Weighted cluster bounds for the Kondo lattice model on the hexagonal close-packed lattice at n = 5/6

Spin-½ electrons move on an infinite three-dimensional lattice with sites A and B in each cell. Each site i also has a localized spin ½, labelled i′. Each cell's bonds, with the far end's cell offset in brackets, are of two types:
  α: A–B, B–A(1,0,0), B–A(0,1,0), B–A(0,0,1), B–A(1,0,1), B–A(0,1,1)
  β: A–A(1,0,0), B–B(1,0,0), A–A(0,1,0), B–B(0,1,0), A–A(1,−1,0), B–B(1,−1,0)
Each site has twelve bonds.

  H = −Σ_bonds t T_ij + Σ_sites J_K S_i·S_i′,

with T_ij = Σ_σ (c†_iσ c_jσ + h.c.), n_i = n_i↑ + n_i↓ and S_i the spin at i. Here t = 1 and J_K = −4. There are n = 5/6 electrons per site, or 5/3 per cell, and e is the ground-state energy per site. How well do clusters of 2 to 6 sites, and stars, bound e from below?

Bounds are rounded outwards (lower ones down, upper ones up), and levels are rounded down unless marked “about”. Unless stated otherwise, gaps and percentages come from the printed numbers.

Single bonds. Sharing each site's terms equally among its bonds writes H − μ Σ n_i, with μ = −11.2, as a sum of two-site operators h.
  α, 6 per cell: h = −T_12 − (1/3)(S_1·S_1′ + S_2·S_2′) + (14/15)(n_1 + n_2). With N = 0 to 4 electrons the lowest levels are 0, −0.15, −0.1512, 103/60 and 56/15.
  β, 6 per cell: the same h as α.
A cell has ⟨Σ n_i⟩ = 5/3, so e ≥ [6 × (−0.1512) + 6 × (−0.1512) − 11.2 × 5/3]/2 ≥ −10.2406.

Stars. Give each site its own terms, with μ = −0.8, and half of each of its bonds. Its neighbours then enter through a single orbital 2, with hopping ½√(Σt²).
  Σt² = 12 × 1², so h = −√3 T_12 − 4 S_1·S_1′ + 0.8 n_1, with lowest levels 0, −0.1 − 0.1√301 ≥ −1.8350, −3.0107, 0.7 − 0.1√381 ≥ −1.2520 and 1.6 for N = 0 to 4.
So e ≥ [2 × (−3.0107) − 0.8 × 5/3]/2 ≥ −3.6774.

Upper bounds come from trial states. Uncorrelated sites, filled at random so as to minimize just the on-site terms, have energy −5/6. A Fermi sea among frozen local spins (hardly any net spin) gives e ≤ −2.8891. Separate rods holding 1/3 of the bonds, in matrix-product states of bond dimension 50, give e ≤ −1.9801. A gap is the distance from a lower bound to −2.8891, relative to the energy −5/6 + 2.8891 ≈ 2.0558 gained over the uncorrelated sites.

Anderson's clusters. Averaging a ground state over the lattice's symmetries keeps its energy and gives equivalent terms equal means. All sites are equivalent. So if a cluster operator h has the same total coefficient, for each type of term, as one cell of H − μ Σ n_i, then 2e − (5/3)μ = ⟨h⟩, which is at least the lowest level λ of h over all sectors of particle number and Sᶻ. Each bound has its own best μ, and a cluster's means refer to a mixture of the lowest states of h with the right density. The table gives the lower bound on e when each total is shared equally, and when the shares are optimized. Sites are named by position, so B100 is site B of cell (1,0,0).
row | sites | shape | bonds | largest sector | equal weights | optimized | gap | seconds
(a) | A000 B000 A010 | triangle | 2α 1β | 56 | −7.8672 | −7.7981 | 239% | 0.1
(b) | A000 B000 A010 A100 | complete graph | 3α 3β | 346 | −5.0604 | −5.0604 | 106% | 0.2
(c) | B000 A001 B001 A011 A101 | seven triangles | 6α 3β | 2252 | −5.2677 | −4.7167 | 89% | 2
(d) | B000 A010 B010 A100 B100 A110 | eight triangles | 6α 6β | 15184 | −4.5311 | −4.5311 | 80% | 26
(e) | A011 B100 A101 B101 A111 A201 | eight triangles | 6α 5β | 15184 | −4.9961 | −4.4641 | 77% | 98
With equal weights (c) loses to some smaller cluster. At equal size, optimized (e) beats (d) despite having fewer bonds. No row reaches the star bound.

Number the sites as listed, from 1. Row (a) has bonds α 12 23, β 13. Its optimized weights, at μ = 2.81, round to
  h = −6(T_12 + T_23)/2 − 6 T_13 − 8(S_1·S_1′ + S_3·S_3′)/2 − 3.4(n_1 + n_3)/2 − 2.22 n_2.
With 0, 1, 2, … electrons the lowest levels are about 0.00, −10.80, −20.280, −20.279, −20.268, −16.54, −11.24. The proved minimum gives e ≥ [−20.2800 + 2.81 × 5/3]/2 ≥ −7.7984. A separate certificate, not shown, has less rounded coefficients, and its own minimum over all particle numbers gives −7.7981.

Row (c) has bonds α 12 14 15 23 34 35, β 24 25 45. In its certificate, at μ = 2.19, h is the sum over rows of the coefficient times the average of the operators.
operators | equal share | mean at equal shares (uncertified) | optimized coefficient, rounded
S_i·S_i′, total −8:
  S_1·S_1′, S_3·S_3′ | 2/5 | 0.14 | −0.63
  S_2·S_2′, S_4·S_4′, S_5·S_5′ | 3/5 | 0.04 | −7.37
n_i, total −4.38:
  n_1, n_3 | 2/5 | 1.23 | −0.1
  n_2, n_4, n_5 | 3/5 | 0.57 | −4.28
The terms that leave no choice add −6(T_12 + T_14 + T_15 + T_23 + T_34 + T_35)/6 − 6(T_24 + T_25 + T_45)/3.
The levels are about 0.00, −6.92, −12.96, −13.085, −13.084, −13.082, −12.98, −12.19, −11.14, −9.95, −8.76. The proved minimum gives e ≥ [−13.0849 + 2.19 × 5/3]/2 ≥ −4.7175. A separate certificate with less rounded coefficients gives −4.7167. Equal weights let ⟨n_1⟩ exceed ⟨n_2⟩ by 0.66, and the optimum brings both to about 0.83.

Reweighting (c) gains 0.5510, or 23% of its gap at equal weights. By the unrounded bounds of separate runs, reweighting only n_i gives 93% of that gain and only S_i·S_i′ gives 16%.

The gap 1.8276 of (c) splits among the terms of H by the difference of their uncertified means:
term | coefficient per site | mean in the bound | in the best trial state | part of the gap
T_ij on α bonds | −3 | 0.53684 | 0.43574 | 0.3033
T_ij on β bonds | −3 | 0.89427 | 0.41601 | 1.4348
S_i·S_i′ | −4 | 0.10584 | 0.08348 | 0.0894
These approximate parts add up to 1.8275.

Result: −3.6774 ≤ e ≤ −2.8891, a gap of 38%. The lower bound comes from the stars, as worked above.